Borromean windows of AABC and its parts, in barrier-ringed wells

Particles move in the three-dimensional continuum at zero total momentum, with H = Σkᵢpᵢ² + gΣxᵢⱼ v(rᵢⱼ), p = −i∇ and v(r) = −exp(−r²) + 0.3 exp(−(r/1.5)²). Here k = ħ²/2m is 1 for A, 1 for B and 1/10 for C, and x is 0.5 for AA, 1 for AB, 0.47 for AC and 0.55 for BC. Like particles are bosons. For AAB, AAC, ABC and AABC, numbered as written, bound the critical g above which H has negative spectrum. Which can be bound while none of their parts is?

Bounds are rounded outwards (lower ones down, upper ones up), which can only narrow a proved window. The table's ratios come from the printed bounds, and are also rounded outwards.

Counting nodes at zero energy shows that p² + gv first binds at g₀ ∈ [6.4118, 6.4119]. So a pair binds at g₀(kᵢ + kⱼ)/x, which is in [25.647, 25.648] for AA, [12.823, 12.824] for AB, [15.006, 15.007] for AC and [12.823, 12.824] for BC.
If the kinetic energy T is at least Σaᵢⱼpᵢⱼ², with each pᵢⱼ conjugate to rᵢⱼ, then H ≥ 0 for g ≤ g₀ min(a/x). The naive shares (kᵢ + kⱼ)/(number of bodies − 1) drop each pair's overall motion, and Hall and Post's (kᵢ + kⱼ)(mᵢ + mⱼ)/Σm do not. Better still, take a simplex with squared edges Dᵢⱼ, put (Dⱼₗ − Dᵢₗ)/2Dᵢⱼ of each spectator's pₗ into pᵢⱼ, match T whenever pᵢ = −pⱼ and the rest vanish, and tune D until a is nearly proportional to x. Shares and their equations are exact rationals, used unrounded, and decimals of a/x are rounded down. In the other direction, a trial state has negative energy above g = ⟨T⟩/⟨−Σxv⟩.

AAB. For AA and AB, the naive a/x = (2, 1) gives 6.411, and Hall and Post's (8/3, 4/3) gives 8.549. Edges D₁₂ = 26 and D₁₃ = 21 give p₁₂ = (p₁ − p₂)/2 and p₁₃ = (p₁ − p₃)/2 − (5/42)p₂. Matching needs
a₁₂ + (338/441) a₁₃ = 2
(1/4) a₁₂ + (505/441) a₁₃ = 2
so T = (668/841) p₁₂² + (1323/841) (p₁₃² + p₂₃²). Now a/x ≥ (1.588, 1.573), and nothing binds up to 10.085.

AAC. For AA and AC, the naive a/x = (2, 55/47) gives 7.503, and Hall and Post's (2/3, 2.145) gives only 4.274. Edges D₁₂ = 21 and D₁₃ = 13 give p₁₂ = (p₁ − p₂)/2 and p₁₃ = (p₁ − p₃)/2 − (4/13)p₂. Matching needs
a₁₂ + 1.3047 a₁₃ ≈ 2
(1/4) a₁₂ + 1.0370 a₁₃ ≈ 1.1
so T ≈ 0.8986 p₁₂² + 0.8441 (p₁₃² + p₂₃²). Now a/x ≥ (1.797, 1.796), and nothing binds up to 11.515.

ABC. For AB, AC and BC, the naive a/x = (1, 55/47, 1) gives 6.411, and Hall and Post's (1/3, 2.145, 11/6) gives only 2.137. Edges D₁₂ = 46, D₁₃ = 35 and D₂₃ = 32 give p₁₂ = (p₁ − p₂)/2 − (3/92)p₃, p₁₃ = (p₁ − p₃)/2 − (1/5)p₂ and p₂₃ = (p₂ − p₃)/2 − (11/64)p₁. Matching needs
a₁₂ + 0.49 a₁₃ + 0.4514 a₂₃ ≈ 2
0.2837 a₁₂ + a₁₃ + 0.1077 a₂₃ ≈ 1.1
0.2185 a₁₂ + 0.09 a₁₃ + a₂₃ ≈ 1.1
so T ≈ 1.351 p₁₂² + 0.6364 p₁₃² + 0.7477 p₂₃². Now a/x ≥ (1.350, 1.353, 1.359), and nothing binds up to 8.655.

AABC. For AA, AB, AC and BC, the naive a/x = (4/3, 2/3, 0.7801, 2/3) gives 4.274, and Hall and Post's (8/13, 4/13, 1.980, 22/13) gives only 1.972. Edges D₁₂ = 102, D₁₃ = 85, D₁₄ = 65 and D₃₄ = 54 give p₁₂ = (p₁ − p₂)/2, p₁₃ = (p₁ − p₃)/2 − (1/10)p₂ − (11/170)p₄, p₁₄ = (p₁ − p₄)/2 − (37/130)p₂ − (31/130)p₃ and p₃₄ = (p₃ − p₄)/2 − (5/27)(p₁ + p₂). Matching needs
a₁₂ + (18/25) a₁₃ + 1.2312 a₁₄ ≈ 2
(1/4) a₁₂ + (29/25) a₁₃ + 0.5475 a₁₄ + 0.4695 a₃₄ ≈ 2
(1/4) a₁₂ + 0.3201 a₁₃ + 1.0464 a₁₄ + 0.0991 a₃₄ ≈ 1.1
0.3790 a₁₃ + 0.1368 a₁₄ + a₃₄ ≈ 1.1
so T ≈ 0.5590 p₁₂² + 1.113 (p₁₃² + p₂₃²) + 0.5198 (p₁₄² + p₂₄²) + 0.6073 p₃₄². Now a/x ≥ (1.117, 1.112, 1.105, 1.104), and nothing binds up to 7.078.

Sums of correlated Gaussians (their number and time in brackets) give upper bounds. The last column is the critical g relative to the g at which one of the cluster's pairs first binds, so it is at most 1.
cluster | critical g ≥ | ≤, small basis | ≤, large basis | ratio
AAB | 10.085 | 11.478 (8, 0.1 s) | 11.461 (32, 0.9 s) | [0.786, 0.894]
AAC | 11.515 | 13.195 (8, 0.09 s) | 13.180 (32, 1.0 s) | [0.767, 0.879]
ABC | 8.655 | 10.013 (8, 0.09 s) | 9.982 (32, 0.6 s) | [0.674, 0.779]
AABC | 7.078 | 8.491 (10, 0.1 s) | 8.476 (48, 3.3 s) | [0.551, 0.661]
AAB is bound with no bound part for 11.461 < g ≤ 12.823. AAC is bound with no bound part for 13.180 < g ≤ 15.006. ABC is bound with no bound part for 9.982 < g ≤ 12.823. AABC is bound with no bound part for 8.476 < g ≤ 8.655.